# Ruling out fractional charges with products of consecutive integers: one C–H σ bond and one C≡C bond of silylacetylene

Silylacetylene (C₂H₄Si, SMILES C#C[SiH3], with its heavy atoms numbered from the left). Its heavy atoms lie along y. Bond lengths in Å: C1–C2 1.20; C1–H4 1.05. We keep 8 electrons in 8 atom-centred combinations of RHF/def2-SVP orbitals, and freeze the other 22. They are 1 = sp(C1→C2), 2 = sp(C2→C1), 3 = sp(C1→H4), 4 = s(H4), 5 = px(C1), 6 = px(C2), 7 = pz(C1), 8 = pz(C2). Only h_pp and the Coulomb integrals (pp|qq) are kept, with the mean field of the other repulsion integrals included in h.

H = Σ h_pq E_pq + ½ Σ (pq|rs) (E_pq E_rs − δ_qr E_ps), where E_pq = a†_p↑ a_q↑ + a†_p↓ a_q↓. It is defined by these rounded integrals, in millihartree, with h_pq = h_qp and (pq|rs) = (qp|rs) = (rs|pq). Any others are zero.
h11 = −4100, h22 = −3756, h33 = −4008, h44 = −2699, h55 = −3738, h66 = −3264, h77 = −3738, h88 = −3264
(11|11) = 846, (11|22) = 597, (11|33) = 618, (11|44) = 354, (11|55) = 635, (11|66) = 442, (11|77) = 635, (11|88) = 442, (22|22) = 862, (22|33) = 416, (22|44) = 261, (22|55) = 442, (22|66) = 646, (22|77) = 442, (22|88) = 646, (33|33) = 842, (33|44) = 525, (33|55) = 626, (33|66) = 317, (33|77) = 626, (33|88) = 317, (44|44) = 821, (44|55) = 389, (44|66) = 216, (44|77) = 389, (44|88) = 216, (55|55) = 619, (55|66) = 355, (55|77) = 555, (55|88) = 344, (66|66) = 629, (66|77) = 344, (66|88) = 563, (77|77) = 619, (77|88) = 355, (88|88) = 629

Proved bounds with decimals are rounded down, and the gaps between bounds come from the printed numbers. Means, estimates and other approximate numbers below are rounded one at a time, so a list of them can miss its exact total in the last digit, and one that shows as zero may just be small. The bounds and gains that are used to compare choices come from unrounded coefficients, so a proof with rounded ones can differ from them. Choices that are combined are tuned again together, so their gains do not simply add.

With no hopping, H depends only on the occupations n_p, which are 0, 1 or 2 and add up to 8:
H = Σ h_pp n_p + ½ Σ (pp|pp) n_p (n_p − 1) + Σ_{p<q} (pp|qq) n_p n_q.
Its lowest value E belongs to the best way of assigning whole electrons to the atoms' orbitals. Finding that is hard in general, and a lower bound that is to stay tight as a real molecule's bonds are pulled apart has to solve a problem of this type. The aim is to prove which assignment is best without listing them all.

## Letting the occupations be any real numbers

Eliminate n8 with the total, and complete the square in each of the others. The weights are all positive, and the constant that is left gives E ≥ −16037.0. All the squares vanish when every orbital has the same potential, as in electronegativity equalization, which happens at
n ≈ (0.58, −0.13, 1.51, 0.55, 1.16, 1.59, 1.16, 1.59).

## A good assignment

Rounding these so as to keep their total gives the occupations 10101212, with the energy −15603. Now try moving one electron at a time.
From 10101212, the best moves change the energy by −294 for 6 → 3, −343 for 6 → 4, −294 for 8 → 3 and −343 for 8 → 4. Take 6 → 4.
From 10111112, the best moves change the energy by 26 for 1 → 5, 37 for 1 → 7, 33 for 7 → 3 and 0 for 8 → 6. None of them lowers it, so E ≤ −15946.

## Using that they are integers

Any sum q of occupations, with signs, is an integer, so (q − k)(q − k − 1) ≥ 0 for every integer k. Products of any two of the n_p and 2 − n_p are nonnegative too. We may subtract positive multiples of these from H, so long as its quadratic part stays positive, and complete the squares again. A product can help only if it is negative where the bound is now reached. And if the proof is to be exact, the product must be zero for the best assignment.

So in each round we use the unrounded occupations to evaluate (q − k)(q − k − 1) for every short sum q, with the k that makes it lowest, and every product of two of the n_p and 2 − n_p. Each table below has up to ten of the negative ones, picked to favour those that are short, strongly negative, and zero for our assignment. Rounding their tuned multiples can make the quadratic part negative, so we try five choices of safety margin and number of decimals, and keep the first whose bound rounds up to the highest integer.

## Round 1

With sums of up to four occupations, there are 968 products to choose from.

| product | its value there | gain, if it alone is added (computed) |
| --- | --- | --- |
| (n3 − 1)(n3 − 2) | −0.25 | 16 |
| (n5 − 1)(n5 − 2) | −0.13 | 1 |
| (n6 − 1)(n6 − 2) | −0.24 | 9 |
| (n7 − 1)(n7 − 2) | −0.13 | 1 |
| (n8 − 1)(n8 − 2) | −0.24 | 9 |
| n1 (n1 − 1) | −0.24 | 10 |
| n4 (n4 − 1) | −0.25 | 54 |
| (n1 + n2)(n1 + n2 − 1) | −0.25 | 10 |
| (n2 + n6 − 1)(n2 + n6 − 2) | −0.25 | 10 |
| (n2 + n8 − 1)(n2 + n8 − 2) | −0.25 | 10 |

Each of these is zero for 10111112.

Tuning all the multiples together, and leaving out those that add little, subtract
53(n3 − 1)(n3 − 2) + 23 n1 (n1 − 1) + 190 n4 (n4 − 1) + 35(n1 + n2)(n1 + n2 − 1) + 33(n2 + n6 − 1)(n2 + n6 − 2) + 31(n2 + n8 − 1)(n2 + n8 − 2)
Completing the squares exactly then gives E ≥ −15950.7.

## Round 2

With the best multiples the quadratic part becomes flat in some directions, so the bound is now reached on a whole line or plane, and what matters is a product's mean over a distribution there. The distribution that the products so far can't rule out has means and variances of about
(0.97, 0.00, 1.02, 1.00, 1.07, 1.39, 1.06, 1.49) and (0.03, 0.00, 0.02, 0.00, 0.01, 0.24, 0.05, 0.24).

| product | its mean there | gain, if it alone is added (computed) |
| --- | --- | --- |
| (n5 − 1)(n5 − 2) | −0.05 | 0 |
| (n6 + n8 − 2)(n6 + n8 − 3) | −0.11 | 0 |
| (n6 − n7)(n6 − n7 − 1) | −0.11 | 0 |
| (n7 + n8 − 2)(n7 + n8 − 3) | −0.14 | 0 |
| (n2 + n7 + n8 − 2)(n2 + n7 + n8 − 3) | −0.13 | 0 |
| (n3 − n7 − n8 + 2)(n3 − n7 − n8 + 1) | −0.15 | 0 |
| (n4 + n7 + n8 − 3)(n4 + n7 + n8 − 4) | −0.14 | 0 |
| (n5 + n6 − n7 − 1)(n5 + n6 − n7 − 2) | −0.14 | 0 |
| (n5 − n7 − n8 + 2)(n5 − n7 − n8 + 1) | −0.15 | 0 |
| (n3 + n5 + n6 − n7 − 2)(n3 + n5 + n6 − n7 − 3) | −0.18 | 0 |

Each of these is zero for 10111112.

Tuning all the multiples together, and leaving out those that add little, subtract in all
54.1(n3 − 1)(n3 − 2) + 23.6 n1 (n1 − 1) + 192.1 n4 (n4 − 1) + 34.5(n1 + n2)(n1 + n2 − 1) + 30.8(n2 + n6 − 1)(n2 + n6 − 2) + 31.1(n2 + n8 − 1)(n2 + n8 − 2) + 5.7(n6 + n8 − 2)(n6 + n8 − 3) + 3.2(n5 − n7 − n8 + 2)(n5 − n7 − n8 + 1)
Completing the squares exactly then gives E ≥ −15949.7.

## Round 3

With the best multiples the quadratic part becomes flat in some directions, so the bound is now reached on a whole line or plane, and what matters is a product's mean over a distribution there. The distribution that the products so far can't rule out has means and variances of about
(0.93, −0.09, 1.02, 0.98, 1.08, 1.68, 1.11, 1.29) and (0.06, 0.02, 0.02, 0.02, 0.04, 0.13, 0.03, 0.28).

| product | its mean there | gain, if it alone is added (computed) |
| --- | --- | --- |
| (n6 − 1)(n6 − 2) | −0.08 | 0 |
| (n7 − 1)(n7 − 2) | −0.07 | 0 |
| n2 (2 − n2) | −0.21 | 1 |
| n2 (n2 + 1) | −0.07 | 0 |
| (n1 − n6 + 1)(n1 − n6) | −0.14 | 0 |
| (n2 − n6 + 2)(n2 − n6 + 1) | −0.12 | 0 |
| (n3 + n6 − 2)(n3 + n6 − 3) | −0.10 | 0 |
| (n4 − n6 + 1)(n4 − n6) | −0.16 | 0 |
| (n5 + n6 − 2)(n5 + n6 − 3) | −0.12 | 0 |
| (n1 + n7 − n6)(n1 + n7 − n6 − 1) | −0.17 | 0 |

Each of these is zero for 10111112.

Tuning all the multiples together, and leaving out those that add little, subtract in all
49.6(n3 − 1)(n3 − 2) + 32 n1 (n1 − 1) + 200.5 n4 (n4 − 1) + 23(n1 + n2)(n1 + n2 − 1) + 28.9(n2 + n6 − 1)(n2 + n6 − 2) + 33.4(n2 + n8 − 1)(n2 + n8 − 2) + 24.8(n6 + n8 − 2)(n6 + n8 − 3) + 2.6(n5 − n7 − n8 + 2)(n5 − n7 − n8 + 1) + 16.6 n2 (2 − n2)
Completing the squares exactly then gives E ≥ −15948.7.

## Round 4

With the best multiples the quadratic part becomes flat in some directions, so the bound is now reached on a whole line or plane, and what matters is a product's mean over a distribution there. The distribution that the products so far can't rule out has means and variances of about
(0.99, 0.01, 1.20, 0.97, 0.90, 1.91, 0.99, 1.03) and (0.01, 0.02, 0.16, 0.03, 0.04, 0.01, 0.05, 0.12).

| product | its mean there | gain, if it alone is added (computed) |
| --- | --- | --- |
| (n6 − 1)(n6 − 2) | −0.07 | 0 |
| n5 (n5 − 1) | −0.05 | 0 |
| (n1 + n5 − 1)(n1 + n5 − 2) | −0.09 | 0 |
| (n1 + n6 − 2)(n1 + n6 − 3) | −0.09 | 0 |
| (n2 + n3 − 1)(n2 + n3 − 2) | −0.11 | 1 |
| (n3 + n4 − 2)(n3 + n4 − 3) | −0.09 | 1 |
| (n3 + n7 − 2)(n3 + n7 − 3) | −0.12 | 0 |
| (n2 + n3 + n4 − 2)(n2 + n3 + n4 − 3) | −0.14 | 1 |
| (n2 + n3 + n7 − 2)(n2 + n3 + n7 − 3) | −0.16 | 1 |
| (n3 − n6 − n8 + 2)(n3 − n6 − n8 + 1) | −0.16 | 2 |

Each of these is zero for 10111112.

Tuning all the multiples together, and leaving out those that add little, subtract in all
40.9(n3 − 1)(n3 − 2) + 37.6 n1 (n1 − 1) + 204.9 n4 (n4 − 1) + 18.7(n1 + n2)(n1 + n2 − 1) + 28.7(n2 + n6 − 1)(n2 + n6 − 2) + 29.6(n2 + n8 − 1)(n2 + n8 − 2) + 39.7(n6 + n8 − 2)(n6 + n8 − 3) + 4.3(n5 − n7 − n8 + 2)(n5 − n7 − n8 + 1) + 28.9 n2 (2 − n2) + 3(n6 − 1)(n6 − 2) + 5.9(n1 + n5 − 1)(n1 + n5 − 2) + 14.4(n3 − n6 − n8 + 2)(n3 − n6 − n8 + 1)
Completing the squares exactly then gives E ≥ −15946.9.

## Result

Every assignment has an integer energy, so the bound can be rounded up. That proves that E = −15946 exactly for this Hamiltonian, and that no assignment is better than 10111112. Letting the occupations be any real numbers made the first bound too low by about 91 millihartree.

# The same method for one C–H σ bond and one C≡C bond of silylacetylene with its C1–C2 bond stretched to 1.40 Å

Silylacetylene (C₂H₄Si, SMILES C#C[SiH3], with its heavy atoms numbered from the left), with its C1–C2 bond stretched from 1.20 to 1.40 Å. Its heavy atoms lie along y. Bond lengths in Å: C1–H4 1.05. We keep 8 electrons in 8 atom-centred combinations of RHF/def2-SVP orbitals, and freeze the other 22. They are 1 = sp(C1→C2), 2 = sp(C2→C1), 3 = sp(C1→H4), 4 = s(H4), 5 = px(C1), 6 = px(C2), 7 = pz(C1), 8 = pz(C2). Only h_pp and the Coulomb integrals (pp|qq) are kept, with the mean field of the other repulsion integrals included in h.

H = Σ h_pq E_pq + ½ Σ (pq|rs) (E_pq E_rs − δ_qr E_ps), where E_pq = a†_p↑ a_q↑ + a†_p↓ a_q↓. It is defined by these rounded integrals, in millihartree, with h_pq = h_qp and (pq|rs) = (qp|rs) = (rs|pq). Any others are zero.
h11 = −4024, h22 = −3639, h33 = −3868, h44 = −2648, h55 = −3583, h66 = −3075, h77 = −3583, h88 = −3075
(11|11) = 836, (11|22) = 548, (11|33) = 595, (11|44) = 348, (11|55) = 612, (11|66) = 400, (11|77) = 612, (11|88) = 400, (22|22) = 844, (22|33) = 364, (22|44) = 241, (22|55) = 399, (22|66) = 619, (22|77) = 399, (22|88) = 619, (33|33) = 842, (33|44) = 524, (33|55) = 611, (33|66) = 284, (33|77) = 611, (33|88) = 284, (44|44) = 818, (44|55) = 382, (44|66) = 202, (44|77) = 382, (44|88) = 202, (55|55) = 595, (55|66) = 321, (55|77) = 534, (55|88) = 313, (66|66) = 604, (66|77) = 313, (66|88) = 542, (77|77) = 595, (77|88) = 321, (88|88) = 604

With no hopping, H depends only on the occupations n_p, which are 0, 1 or 2 and add up to 8:
H = Σ h_pp n_p + ½ Σ (pp|pp) n_p (n_p − 1) + Σ_{p<q} (pp|qq) n_p n_q.
Its lowest value E belongs to the best way of assigning whole electrons to the atoms' orbitals.

## Letting the occupations be any real numbers

Eliminate n8 with the total, and complete the square in each of the others. The weights are all positive, and the constant that is left gives E ≥ −15571.6. All the squares vanish when every orbital has the same potential, as in electronegativity equalization, which happens at
n ≈ (1.06, 0.55, 1.56, 0.63, 0.84, 1.25, 0.84, 1.25).

## A good assignment

Rounding these so as to keep their total gives the occupations 10211111, with the energy −15180. Now try moving one electron at a time.
From 10211111, the best moves change the energy by −333 for 3 → 2, −292 for 3 → 6, −292 for 3 → 8 and −286 for 5 → 2. Take 3 → 2.
From 11111111, the best moves change the energy by 41 for 2 → 6, 41 for 2 → 8, 47 for 5 → 3 and 47 for 7 → 3. None of them lowers it, so E ≤ −15513.

## Round 1

With sums of up to four occupations, there are 968 products to choose from.

| product | its value there | gain, if it alone is added (computed) |
| --- | --- | --- |
| (n3 − 1)(n3 − 2) | −0.25 | 14 |
| (n6 − 1)(n6 − 2) | −0.19 | 3 |
| (n8 − 1)(n8 − 2) | −0.19 | 3 |
| n2 (n2 − 1) | −0.25 | 15 |
| n4 (n4 − 1) | −0.23 | 36 |
| n5 (n5 − 1) | −0.13 | 1 |
| n7 (n7 − 1) | −0.13 | 1 |
| (n4 + n5 − 1)(n4 + n5 − 2) | −0.25 | 8 |
| (n4 + n7 − 1)(n4 + n7 − 2) | −0.25 | 8 |
| (n6 + n8 − 2)(n6 + n8 − 3) | −0.25 | 15 |

Each of these is zero for 11111111.

Tuning all the multiples together, and leaving out those that add little, subtract
50(n3 − 1)(n3 − 2) + 57 n2 (n2 − 1) + 163 n4 (n4 − 1)
Completing the squares exactly then gives E ≥ −15514.8.

## Round 2

With the best multiples, the squares now vanish at n ≈ (0.88, 1.00, 1.00, 1.00, 1.08, 0.98, 1.08, 0.98).

| product | its value there | gain, if it alone is added (computed) |
| --- | --- | --- |
| (n5 − 1)(n5 − 2) | −0.07 | 0 |
| (n7 − 1)(n7 − 2) | −0.07 | 0 |
| n1 (n1 − 1) | −0.11 | 1 |
| (n1 + n2 − 1)(n1 + n2 − 2) | −0.11 | 1 |
| (n1 + n6 − 1)(n1 + n6 − 2) | −0.12 | 1 |
| (n1 + n8 − 1)(n1 + n8 − 2) | −0.12 | 1 |
| (n1 − n5 + 1)(n1 − n5) | −0.16 | 1 |
| (n1 − n7 + 1)(n1 − n7) | −0.16 | 1 |
| (n5 + n7 − 2)(n5 + n7 − 3) | −0.13 | 0 |
| (n1 − n5 − n7 + 2)(n1 − n5 − n7 + 1) | −0.20 | 0 |

Each of these is zero for 11111111.

Tuning all the multiples together, and leaving out those that add little, subtract in all
57(n3 − 1)(n3 − 2) + 53 n2 (n2 − 1) + 154 n4 (n4 − 1) + 15(n1 + n2 − 1)(n1 + n2 − 2) + 3(n1 + n6 − 1)(n1 + n6 − 2) + 3(n1 + n8 − 1)(n1 + n8 − 2)
Completing the squares exactly then gives E ≥ −15513.4.

## Result

Every assignment has an integer energy, so the bound can be rounded up. That proves that E = −15513 exactly for this Hamiltonian, and that no assignment is better than 11111111. Letting the occupations be any real numbers made the first bound too low by about 59 millihartree.

# The same method for 8 electrons in 8 orbitals of silylacetylene with its C1–C2 bond stretched to 3.05 Å

Silylacetylene (C₂H₄Si, SMILES C#C[SiH3], with its heavy atoms numbered from the left), with its C1–C2 bond stretched from 1.20 to 3.05 Å. Its heavy atoms lie along y. Bond lengths in Å: C1–H4 1.05. We keep 8 electrons in 8 atom-centred combinations of RHF/def2-SVP orbitals, and freeze the other 22. They are 1 = sp(C1), 2 = sp(C1→H4), 3 = s(H4), 4 = px(C1), 5 = px(C2), 6 = pz(C1), 7 = pz(C2), 8 = py(C2). Only h_pp and the Coulomb integrals (pp|qq) are kept, with the mean field of the other repulsion integrals included in h.

H = Σ h_pq E_pq + ½ Σ (pq|rs) (E_pq E_rs − δ_qr E_ps), where E_pq = a†_p↑ a_q↑ + a†_p↓ a_q↓. It is defined by these rounded integrals, in millihartree, with h_pq = h_qp and (pq|rs) = (qp|rs) = (rs|pq). Any others are zero.
h11 = −3187, h22 = −3221, h33 = −2342, h44 = −3010, h55 = −2147, h66 = −3010, h77 = −2147, h88 = −2410
(11|11) = 651, (11|22) = 536, (11|33) = 326, (11|44) = 545, (11|55) = 189, (11|66) = 545, (11|77) = 189, (11|88) = 225, (22|22) = 836, (22|33) = 521, (22|44) = 597, (22|55) = 156, (22|66) = 597, (22|77) = 156, (22|88) = 178, (33|33) = 812, (33|44) = 377, (33|55) = 124, (33|66) = 377, (33|77) = 124, (33|88) = 138, (44|44) = 578, (44|55) = 167, (44|66) = 520, (44|77) = 166, (44|88) = 191, (55|55) = 505, (55|66) = 166, (55|77) = 456, (55|88) = 509, (66|66) = 578, (66|77) = 167, (66|88) = 191, (77|77) = 505, (77|88) = 509, (88|88) = 668

With no hopping, H depends only on the occupations n_p, which are 0, 1 or 2 and add up to 8:
H = Σ h_pp n_p + ½ Σ (pp|pp) n_p (n_p − 1) + Σ_{p<q} (pp|qq) n_p n_q.
Its lowest value E belongs to the best way of assigning whole electrons to the atoms' orbitals.

## Letting the occupations be any real numbers

Eliminate n8 with the total, and complete the square in each of the others. The weights are all positive, and the constant that is left gives E ≥ −12651.5. All the squares vanish when every orbital has the same potential, as in electronegativity equalization, which happens at
n ≈ (2.26, 0.97, 0.77, 0.53, 1.01, 0.53, 1.01, 0.93).

## A good assignment

Rounding these so as to keep their total gives the occupations 21101111, with the energy −12611. Now try moving one electron at a time.
From 21101111, the best moves change the energy by 42 for 2 → 4, 50 for 5 → 7, 0 for 6 → 4 and 48 for 7 → 5. None of them lowers it, so E ≤ −12611.

## Round 1

With sums of up to four occupations, there are 968 products to choose from.

| product | its value there | gain, if it alone is added (computed) |
| --- | --- | --- |
| (n1 − 2)(n1 − 3) | −0.19 | 3 |
| n1 (2 − n1) | −0.58 | 3 |
| n3 (n3 − 1) | −0.18 | 14 |
| n4 (n4 − 1) | −0.25 | 7 |
| n6 (n6 − 1) | −0.25 | 7 |
| (n2 + n4 − 1)(n2 + n4 − 2) | −0.25 | 10 |
| (n2 + n6 − 1)(n2 + n6 − 2) | −0.25 | 10 |
| (n4 + n5 − 1)(n4 + n5 − 2) | −0.25 | 4 |
| (n5 + n6 − 1)(n5 + n6 − 2) | −0.25 | 4 |
| (n6 + n7 − 1)(n6 + n7 − 2) | −0.25 | 4 |

Each of these is zero for 21101111.

Tuning all the multiples together, and leaving out those that add little, subtract
31.3(n1 − 2)(n1 − 3) + 119.4 n3 (n3 − 1) + 28.9(n2 + n4 − 1)(n2 + n4 − 2) + 28.9(n2 + n6 − 1)(n2 + n6 − 2)
Completing the squares exactly then gives E ≥ −12619.0.

## Round 2

With the best multiples the quadratic part becomes flat in some directions, so the bound is now reached on a whole line or plane, and what matters is a product's mean over a distribution there. The distribution that the products so far can't rule out has means and variances of about
(2.00, 0.74, 1.00, 0.68, 0.97, 0.68, 0.97, 0.97) and (0.00, 0.00, 0.00, 0.24, 0.00, 0.24, 0.00, 0.00).

| product | its mean there | gain, if it alone is added (computed) |
| --- | --- | --- |
| n2 (n2 − 1) | −0.19 | 4 |
| (n1 + n2 − 2)(n1 + n2 − 3) | −0.19 | 0 |
| (n1 − n2 − 1)(n1 − n2 − 2) | −0.19 | 1 |
| (n2 + n3 − 1)(n2 + n3 − 2) | −0.19 | 4 |
| (n2 + n5 − 1)(n2 + n5 − 2) | −0.21 | 2 |
| (n2 + n7 − 1)(n2 + n7 − 2) | −0.21 | 2 |
| (n2 + n8 − 1)(n2 + n8 − 2) | −0.21 | 3 |
| (n2 − n3 + 1)(n2 − n3) | −0.19 | 2 |
| (n4 + n6 − 1)(n4 + n6 − 2) | −0.22 | 0 |
| (n1 + n4 + n6 − 3)(n1 + n4 + n6 − 4) | −0.23 | 5 |

Each of these is zero for 21101111.

Tuning all the multiples together, and leaving out those that add little, subtract in all
25.3(n1 − 2)(n1 − 3) + 96 n3 (n3 − 1) + 28.9(n2 + n4 − 1)(n2 + n4 − 2) + 28.9(n2 + n6 − 1)(n2 + n6 − 2) + 5.9(n1 − n2 − 1)(n1 − n2 − 2) + 31.7(n1 + n4 + n6 − 3)(n1 + n4 + n6 − 4)
Completing the squares exactly then gives E ≥ −12613.5.

## Round 3

With the best multiples the quadratic part becomes flat in some directions, so the bound is now reached on a whole line or plane, and what matters is a product's mean over a distribution there. The distribution that the products so far can't rule out has means and variances of about
(2.40, 1.03, 0.99, 0.31, 1.02, 0.31, 1.02, 0.93) and (0.24, 0.00, 0.01, 0.23, 0.00, 0.23, 0.00, 0.00).

| product | its mean there | gain, if it alone is added (computed) |
| --- | --- | --- |
| (2 − n1)(2 − n4) | −0.83 | 2 |
| (n2 − 1)(n2 − 2) | −0.03 | 0 |
| n1 (2 − n1) | −1.21 | 2 |
| n8 (n8 − 1) | −0.06 | 0 |
| (n1 − n3 − 1)(n1 − n3 − 2) | −0.10 | 2 |
| (n2 − n8)(n2 − n8 − 1) | −0.09 | 0 |
| (n3 + n8 − 1)(n3 + n8 − 2) | −0.07 | 0 |
| (n5 − n8)(n5 − n8 − 1) | −0.07 | 0 |
| (n7 − n8)(n7 − n8 − 1) | −0.07 | 0 |
| (n1 + n8 − n3 − 2)(n1 + n8 − n3 − 3) | −0.11 | 1 |

Each of these is zero for 21101111.

Tuning all the multiples together, and leaving out those that add little, subtract in all
110.9 n3 (n3 − 1) + 28.9(n2 + n4 − 1)(n2 + n4 − 2) + 28.9(n2 + n6 − 1)(n2 + n6 − 2) + 51.2(n1 + n4 + n6 − 3)(n1 + n4 + n6 − 4) + 10.9(n2 − 1)(n2 − 2) + 19.4 n1 (2 − n1) + 3.9 n8 (n8 − 1)
Completing the squares exactly then gives E ≥ −12611.2.

## Result

Every assignment has an integer energy, so the bound can be rounded up. That proves that E = −12611 exactly for this Hamiltonian, and that no assignment is better than 21101111. Letting the occupations be any real numbers made the first bound too low by about 41 millihartree.